Searching for the best lower bound from a fixed number of operators: 6 electrons in 6 orbitals of ammonia oxide with its N–H5 bond stretched to 2.05 Å

Ammonia oxide (H₃NO, SMILES [NH3+][O-]), with its N–H5 bond stretched from 1.04 to 2.05 Å. Bond lengths in Å: N–O 1.35; N–H3, N–H4 1.04. We keep 6 electrons in 6 delocalized RHF/6-31G* orbitals, named by their main parts, and freeze the other 12. Filled in the mean field: 1 = σ(N–H3) + σ(N–H4), 2 = σ(N–H3) − σ(N–H4), 3 = σ(N–H5). Empty: 4 = σ*(O–N–H5), 5 = σ*(N–H3) + σ*(N–H4), 6 = σ*(N–H3) − σ*(N–H4).

Let a_p and b_p remove an up and a down electron from orbital p, and E_pq = a_p†a_q + b_p†b_q. Then H = Σ h_pq E_pq + ½ Σ (pq|rs) (E_pq E_rs − δ_qr E_ps) is defined by these rounded integrals, with h_pq = h_qp and (pq|rs) = (qp|rs) = (rs|pq). Any others are set to zero. That can drop small repulsion integrals. With that and the rounding, this H is only a model of the active space. Energies are in millihartree.
h11 = −3730, h22 = −3240, h33 = −2636, h44 = −2174, h55 = −2322, h66 = −2339, h13 = 32, h14 = −160, h15 = −457, h26 = −430, h34 = −614, h35 = 177
(11|11) = 696, (11|22) = 613, (11|33) = 451, (11|44) = 393, (11|55) = 577, (11|66) = 565, (22|22) = 609, (22|33) = 422, (22|44) = 370, (22|55) = 532, (22|66) = 569, (33|33) = 475, (33|44) = 438, (33|55) = 378, (33|66) = 404, (44|44) = 452, (44|55) = 334, (44|66) = 359, (55|55) = 537, (55|66) = 516, (66|66) = 564
(12|12) = 147, (13|13) = 58, (14|14) = 38, (15|15) = 111, (16|16) = 51, (23|23) = 19, (24|24) = 13, (25|25) = 66, (26|26) = 138, (34|34) = 147, (35|35) = 26, (36|36) = 21, (45|45) = 18, (46|46) = 17, (56|56) = 114
(11|13) = −32, (11|14) = 33, (11|15) = 133, (11|26) = 85, (11|34) = 162, (11|35) = −40, (11|45) = 10, (22|13) = −26, (22|14) = 22, (22|15) = 74, (22|26) = 83, (22|34) = 145, (22|35) = −30, (22|45) = 7, (33|13) = 37, (33|14) = 39, (33|15) = 72, (33|26) = 90, (33|34) = 55, (33|35) = −30, (33|45) = −16, (44|13) = 35, (44|14) = 33, (44|15) = 63, (44|26) = 80, (44|34) = 8, (44|35) = −18, (44|45) = −22, (55|13) = −48, (55|15) = 76, (55|26) = 27, (55|34) = 125, (55|35) = −29, (55|45) = 9, (66|13) = −20, (66|14) = 22, (66|15) = 56, (66|26) = 73, (66|34) = 140, (66|35) = −24, (66|45) = 10
(12|23) = −15, (12|25) = −42, (12|36) = 36, (12|46) = 34, (12|56) = 107, (13|14) = 39, (13|15) = −6, (13|26) = 28, (13|35) = 10, (13|45) = 6, (14|15) = 18, (14|26) = 34, (14|34) = 28, (14|45) = 9, (15|26) = 87, (15|34) = 47, (15|35) = −38, (15|45) = −15, (16|23) = 17, (16|24) = 16, (16|25) = 47, (16|56) = −32, (23|24) = 14, (23|25) = 11, (23|56) = −23, (24|25) = 11, (24|56) = −14, (25|36) = −22, (25|46) = −16, (25|56) = −62, (26|34) = 52, (26|35) = −38, (26|45) = −21, (34|35) = −26, (34|45) = 8, (35|45) = 16, (36|46) = 18, (36|56) = 29, (46|56) = 27

E₀ is the lowest energy of this finite-basis H for 6 electrons with total spin 0. ⟨H⟩ is linear in the moments γ_pq = ⟨E_pq⟩ and Γ(pq|rs) = ⟨E_pq E_rs⟩ − δ_qr γ_ps, the spin-free one- and two-electron reduced density matrices (RDMs). As H is real, we can take the state to be real, with γ_pq = γ_qp and Γ(pq|rs) = Γ(rs|pq) = Γ(qp|sr). Minimizing ⟨H⟩ over all values of the moments that meet a chosen set of necessary conditions is a semidefinite program, and gives a lower bound (the variational 2-RDM method, or bootstrap).

Our operators are the excitations E_pq, the triplet excitations M_pq = √6 b_p†a_q, the singlet pairs S_pq = b_q a_p + b_p a_q, the triplet pairs T_pq = √6 a_q a_p, the hole pairs S† and T†, and c_p = √2 a_p and c†. The square roots only clear fractions. Averaging a state over all directions of its spin leaves γ and Γ unchanged, so we always do so, for trial states too. Then γ and Γ determine the averages of our operators' products. Normal ordering gives
⟨M_pq†M_rs⟩ = 3δ_pr γ_qs − Γ(qp|rs) − 2Γ(qs|rp)
⟨S_pq†S_rs⟩ = Γ(pr|qs) + Γ(ps|qr)
For holes, add 2δ_pq w_rs + 2δ_rs w_pq − δ_ps w_rq − δ_rq w_ps to each Γ(pq|rs), where w = δ − γ.

The N-representability conditions that we impose are:
- Sum rules, two for the number of electrons and one for the total spin: Σ γ_pp = 6, Σ_r Γ(pq|rr) = 5γ_pq and Σ_r Γ(pr|rq) = −γ_pq.
- Box bounds: 0 ≤ γ_pp ≤ 2, 0 ≤ Γ(pp|qq) ≤ 4, and any other γ is within ±1 and Γ within ±2.
- ⟨A†A⟩ ≥ 0 for each single operator A above.
- The square O†O has ⟨O†O⟩ ≥ 0 for every real combination O of the operators in a chosen basis, so that their moment matrix ⟨A†B⟩ is positive semidefinite. It has a block for each type of operator, and the constant 1 counts as type E. Complete blocks give the P (S, T), Q (S†, T†) and G (E, M) conditions.

This H is small enough to diagonalize, so we do that first. To make a trial state, we take the main kets of the exact lowest state, and optimize and round their amplitudes. This trial state, which we don't normalize, gives an upper bound. In its kets, pq creates the singlet pair a_p†b_q† + a_q†b_p†, and pp creates a_p†b_p†.
ψ = 500|11 22 33⟩ − 125|11 22 44⟩ − 38|11 33 66⟩ − 23|22 33 55⟩ − 21|11 33 55⟩ − 16|11 22 34⟩ + 15|12 33 56⟩ + 12|13 22 44⟩ + 11|11 22 45⟩ − 11|11 26 34⟩ + 11|11 44 66⟩ − 11|13 22 55⟩ − 10|22 33 66⟩ − 8|11 23 56⟩ − 7|11 22 55⟩ − 7|15 22 34⟩ − 7|22 33 44⟩ + 7|22 44 55⟩ + 6|12 33 46⟩ − 6|15 26 33⟩ − 5|11 33 45⟩ + 5|11 44 55⟩ − 4|11 22 66⟩ − 4|12 44 56⟩ − 4|22 33 45⟩ + 4|33 55 66⟩ + 3|13 22 45⟩ − 3|14 26 33⟩ + 2|11 26 35⟩ − 2|12 36 44⟩ + 2|15 26 44⟩ + |15 34 66⟩
Its energy is U ≈ −12021.190, and its correlation energy, counted from its first ket, is 85. The orbitals hold 1.98, 1.98, 1.87, 0.13, 0.02 and 0.02 electrons. By the gap we mean U minus the lower bound, and by a gain or loss a rise or fall of the lower bound. We also solve with complete blocks beforehand, and use that bound and E₀ to judge our progress and decide when to stop.

We start with these operators in the basis:
Complete blocks: E, T
The bound is then −12098.9.

We may add 12 operators, and want the smallest gap. We first choose them greedily. At each step we look for single operators or small groups that would rule out the current minimizer, and shortlist them, mainly by cheap estimates that use ψ. We try each candidate by solving again, and keep the one that raises the bound most per operator. Those that we show or work through are picked afterwards: the winner, and a sample that favours large gains and violations. Choices are made before rounding, and ties or very near ties are broken arbitrarily. Gains, losses and computed bounds follow from the rounded gaps, so a very small gain or loss shows as zero. Moments, matrix entries, weights and other diagnostics are each rounded from unrounded values, so they can disagree in the last digits, or show as zero when small. Numbers are computed in floating point unless they are called proved. Proved bounds are rounded outwards, and the windows between them come from the printed numbers, as do percentages. By the minimizer we mean the optimal moments, taken near their analytic centre if they aren't unique.

In tables, O combines the new operators, and perhaps some already in the basis, so that its square has a negative average at the minimizer.

Steps 1 and 2, showing only what we keep:
step | gap | add | O | ⟨O†O⟩ | in ψ | gain
1 | 77.7 | M34, M43 | M34 − 0.4 M43 | −1.0 | 0.13 | 15.0
2 | 62.7 | S22, S55, S66 | S66 + 0.8 S55 + 0.3 S22 | −0.34 | 0.16 | 8.9

The dual solution is a certificate: it writes ⟨H⟩ as the bound plus nonnegative terms, such as weighted squares. A term's slack is its value in ψ, so the slacks add up to the gap and show where the bound, or ψ, falls short. In a tight certificate, an operator's square can therefore have a large weight only if the operator nearly annihilates ψ. A certificate's split into squares isn't unique, so squares that we quote in different places can come from different splits. If a square averages to −v at the minimizer, forcing it up to zero should raise the bound by about kv²/2, where k is its stiffness. A new operator often gains more than that, since it allows other squares too. One extra solve gives the stiffness of every square: 1/k = gᵀ(∇²Φ)⁻¹g, where g is the gradient of that average with respect to the independent moments, and Φ = −μ Σ log det is the interior-point solver's barrier, summed over the blocks and scalar inequalities, at the central path's point with μ = gap/200.

Step 3. The gap is 53.8. We try 30 candidates, and show 8.
Slack in each block or other part of the certificate, leaving out any that rounds to zero: single operators 4, E 47, S 2, T 1.
Terms with most slack, taking at most one from each block: the square of E15 + 0.88 E26 + 0.33 E34 + 0.56 + … with weight 218 has 13.
The off-diagonal moments that lower the minimizer's energy most, relative to ψ, are γ34 = −0.022 (−0.044 in ψ; coefficient −1228 in ⟨H⟩, counting every term with this moment), Γ(15|15) = −0.29 (−0.09 in ψ; coefficient 111 in ⟨H⟩) and Γ(26|26) = −0.25 (−0.15 in ψ; coefficient 138 in ⟨H⟩).
add | lowest eigenvector of the enlarged matrix | eigenvalue −v | eigenvector's square in ψ | k | kv²/2 | gain
M14 | 0.7 M14 + 0.7 M34 − 0.2 M43 | −0.13 | 0.010 | 63 | 0.5 | 0.9
M35 | 0.7 M35 − 0.7 M34 + 0.2 M43 | −0.16 | 0.011 | 37 | 0.5 | 0.8
S11 | 0.9 S55 + 0.4 S66 + 0.2 S11 + 0.09 S22 | −0.10 | 0.053 | 630 | 3.2 | 5.0
S11, S33 | 0.8 S55 + 0.5 S66 + 0.2 S11 + 0.1 S33 + … | −0.18 | 0.11 | 180 | 2.9 | 6.8
S11, S33, S44 | 0.6 S44 + 0.6 S55 + 0.4 S66 + 0.3 S33 + … | −0.43 | 0.12 | 36 | 3.3 | 10.1
S33, S44 | 0.7 S44 + 0.5 S55 + 0.4 S66 + 0.3 S33 + … | −0.30 | 0.074 | 38 | 1.7 | 3.8
S45 | 0.7 S45 + 0.6 S55 + 0.4 S66 + 0.08 S22 | −0.030 | 0.0090 | 270 | 0.1 | 0.3
S11†, S55† | S11† + 0.1 S55† | −0.086 | 0.043 | 820 | 3.0 | 4.1
We keep S11, which takes a singlet pair from σ(N–H3) + σ(N–H4).

Step 4. The gap is 48.8. We try 29 candidates, and show 12.
(a) The minimizer has Γ(16|25) = −0.18 (−0.03 in ψ; coefficient 94 in ⟨H⟩) and Γ(15|15) = −0.20 (−0.09 in ψ; coefficient 111 in ⟨H⟩). For A = M26, B = M15, C = M51 and D = M62,
⟨A†A⟩ = 3γ66 − 2Γ(22|66) − Γ(26|62) = 0.03
⟨A†B⟩ = −2Γ(12|65) − Γ(15|62) = −0.04, ⟨B†B⟩ = 3γ55 − 2Γ(11|55) − Γ(15|51) = 0.04
⟨A†C⟩ = −Γ(15|26) − 2Γ(16|25) = 0.54, ⟨B†C⟩ = −3Γ(15|15) = 0.61, ⟨C†C⟩ = 3γ11 − 2Γ(11|55) − Γ(15|51) = 5.83
⟨A†D⟩ = −3Γ(26|26) = 0.70, ⟨B†D⟩ = −Γ(15|26) − 2Γ(16|25) = 0.54, ⟨C†D⟩ = −2Γ(12|65) − Γ(15|62) = −0.04, ⟨D†D⟩ = 3γ22 − 2Γ(22|66) − Γ(26|62) = 5.81
So O = A + 0.9B − 0.2C − 0.2D has ⟨O†O⟩ = −0.46, against 0.16 in ψ.
Adding M15, M26, M51 and M62 would give the enlarged matrix the lowest eigenvalue −0.33, whose eigenvector's square has stiffness 96, which suggests a gain of 5.2. They gain 14.1.
(b) The minimizer has Γ(16|25) = −0.18 (−0.03 in ψ; coefficient 94 in ⟨H⟩) and Γ(15|26) = −0.19 (−0.11 in ψ; coefficient 174 in ⟨H⟩). For A = S12† and B = S56†,
⟨A†A⟩ = 2 − γ11 − γ22 + Γ(11|22) + Γ(12|21) = 0
⟨A†B⟩ = Γ(15|26) + Γ(16|25) = −0.36, ⟨B†B⟩ = 2 − γ55 − γ66 + Γ(55|66) + Γ(56|65) = 1.92
So O = A + 0.2B has ⟨O†O⟩ = −0.067, against 0.034 in ψ.
Adding S12† and S56† would give eigenvalue −0.067 and stiffness 1300, so we expect 2.9. They gain 5.1.
Gains from other candidates: M14 → 1.0; M15 → 0.9; M33 → 0.4; M41 → 0.3; M44 → 0.2; M45 → 0.1; S33 → 1.8; S33 and S44 → 5.1; S34 → 0.1; S12†, S46† and S56† → 6.3.
We keep M15, M26, M51 and M62. To see why M15 and M51 go together, note that M15|22 33 55⟩ = −M51|11 22 33⟩. These kets have amplitudes −23 and 500 in ψ, so they cancel in M15 − 0.046 M51. Its square averages to 0.0088 in ψ, against 0.022 for M15 alone. The new certificate has M51 in the square of M26 + 0.94 M15 + 0.21 M34 − 0.1 M51 + …, with weight 51, and its cross terms with M51 supply 28 of the coefficient 111 of Γ(15|15) in ⟨H⟩.

Steps 5 and 6, showing only what we keep:
step | gap | add | O | ⟨O†O⟩ | in ψ | gain
5 | 34.7 | M35 | M34 − 0.9 M35 − 0.3 M43 | −0.17 | 0.019 | 2.7
6 | 32.0 | M14 | M14 + 0.9 M34 − 0.3 M43 | −0.30 | 0.025 | 3.3

With 12 operators added, the bound is −12049.90 and the gap is 28.71.

Later choices can make earlier ones redundant, so we next try swaps. We take out each of the added operators in turn, try up to 20 likely others in its place, and list the best of them. For up to seven rounds we make the best swap, unless it gains very little. After the first round, a table may show only the best swap and a random sample of the others.

Swap 1. The gap is 28.71.
take out | gap without it | put in | gap then
M14 | 32.0 | M53 | 30.4
M15 | 38.3 | S33 | 36.5
M26 | 39.0 | S33 | 37.2
M34 | 46.2 | S44 | 43.5
M35 | 32.6 | M53 | 30.4
M43 | 45.4 | S44 | 43.2
M51 | 33.6 | S33 | 32.2
M62 | 37.0 | M53 | 35.1
S11 | 32.1 | S33 | 30.7
S22 | 34.0 | S33 | 32.4
S55 | 34.5 | M53 | 33.1
S66 | 33.5 | M53 | 31.6
These swaps would gain very little, if anything, so we stop.

A greedy search favours the blocks that it has already opened. So for each block that lacks more than 6 operators at the start, we also try filling it first, and using the others only once it stops gaining. In both stages we undo any last steps that gain little per operator. These are the operators picked, with the gap after each:
Block M first: M34 and M43 → 62.7; M15, M26, M51 and M62 → 40.9; M35 → 38.1; M14 → 35.1; M16, M25, M52 and M61 → 28.24.
Block S first: S33 and S44 → 63.0; S11, S22, S55 and S66 → 43.7; S34 → 41.8; S45 → 39.7; S12, S23 and S56 → 31.9; S13 → 28.98.
Block S† first: S33† and S44† → 63.5; S11†, S22†, S55† and S66† → 41.5; S12†, S23† and S56† → 31.9; S34† → 29.88; S13† → 27.66; S46† → 25.22.
Block T† first: we find no operator or small group in it that is worth adding.
We also try a beam search, with a tighter shortlist. It extends each basis by only its most promising candidates, and keeps the best four such bases of each size, counting those with equal gaps as one. It picks these, with the gap after each: S33† and S44† → 63.5; M15, M26, M51 and M62 → 43.4; S11†, S22†, S55† and S66† → 29.88; M35 → 26.20; S34† → 24.08.

We can also work downwards, by completing blocks and then repeatedly dropping the new operators that the certificate needs least, until few enough are left:
blocks completed | new operators | gap with them all | left after pruning | gap
M | 36 | 19.44 | M15, M16, M25, M26, M34, M35, M43, M51, M52, M53, M61, M62 | 29.27
S | 21 | 22.64 | S11, S12, S13, S22, S23, S33, S44, S45, S46, S55, S56, S66 | 30.9
S† | 21 | 18.40 | S11†, S12†, S13†, S22†, S23†, S33†, S44†, S45†, S46†, S55†, S56†, S66† | 26.77
all | 105 | 7.11 | M15, M26, M35, M51, M62, S11†, S12†, S22†, S33†, S44†, S55†, S66† | 26.20
We also try completing block T†, but even that doesn't beat the greedy choice, so we don't prune it.

The best choice that we kept is M15, M26, M35, M51, M62, S11†, S22†, S33†, S34†, S44†, S55† and S66†, with a gap of 24.08 against the greedy 28.71. It has 5 operators in common with the greedy choice.

Completing every block, which gives all of P, Q and G, would leave a gap of 7.11. Adding the T1 and T2 conditions as well, ⟨O†O + OO†⟩ ≥ 0 for every cubic O, would leave 1.117.

The sum-of-squares certificate for the conditions that we chose, rounded to rational numbers and verified in exact arithmetic, proves E₀ ≥ −12045.28. These are some of its main squares:
weight | operator | slack
336 | E26 + 0.38 E15 − 0.17 E35 − 0.14 E55 + … | 2.8
274 | E15 − 0.23 E66 − 0.21 E44 + 0.77 + … | 1.1
167 | E13 + 0.41 E44 + 0.4 E33 − 0.9 + … | 2.1
166 | E34 − 0.67 E44 − 0.53 E33 + 1.21 + … | 1.5
51 | S11† + 0.84 S22† + 0.41 S33† + 0.24 S34† + … | 0.8
36 | S33† + 0.26 S44† − 0.25 S22† + 0.17 S34† + … | 0.3
Since E26 takes an electron from the nearly empty orbital 6, it nearly annihilates ψ, and its square averages to only 0.023 there.
Since E15 puts an electron into the nearly full σ(N–H3) + σ(N–H4), it nearly annihilates ψ, and its square averages to only 0.013 there.
The sum E33 + E44 counts the electrons in σ(N–H5) and σ*(O–N–H5) together, and that number fluctuates much less than its parts: its variance is 0.0070 in ψ, against 0.23 for E44 alone.

With the trial state, we have proved −12045.28 ≤ E₀ ≤ −12021.18, a window of 24.10, or 28% of ψ's correlation energy. Our earlier diagonalization gave E₀ ≈ −12022.14, so the lower bound is off by 23.14 and the upper by 0.96.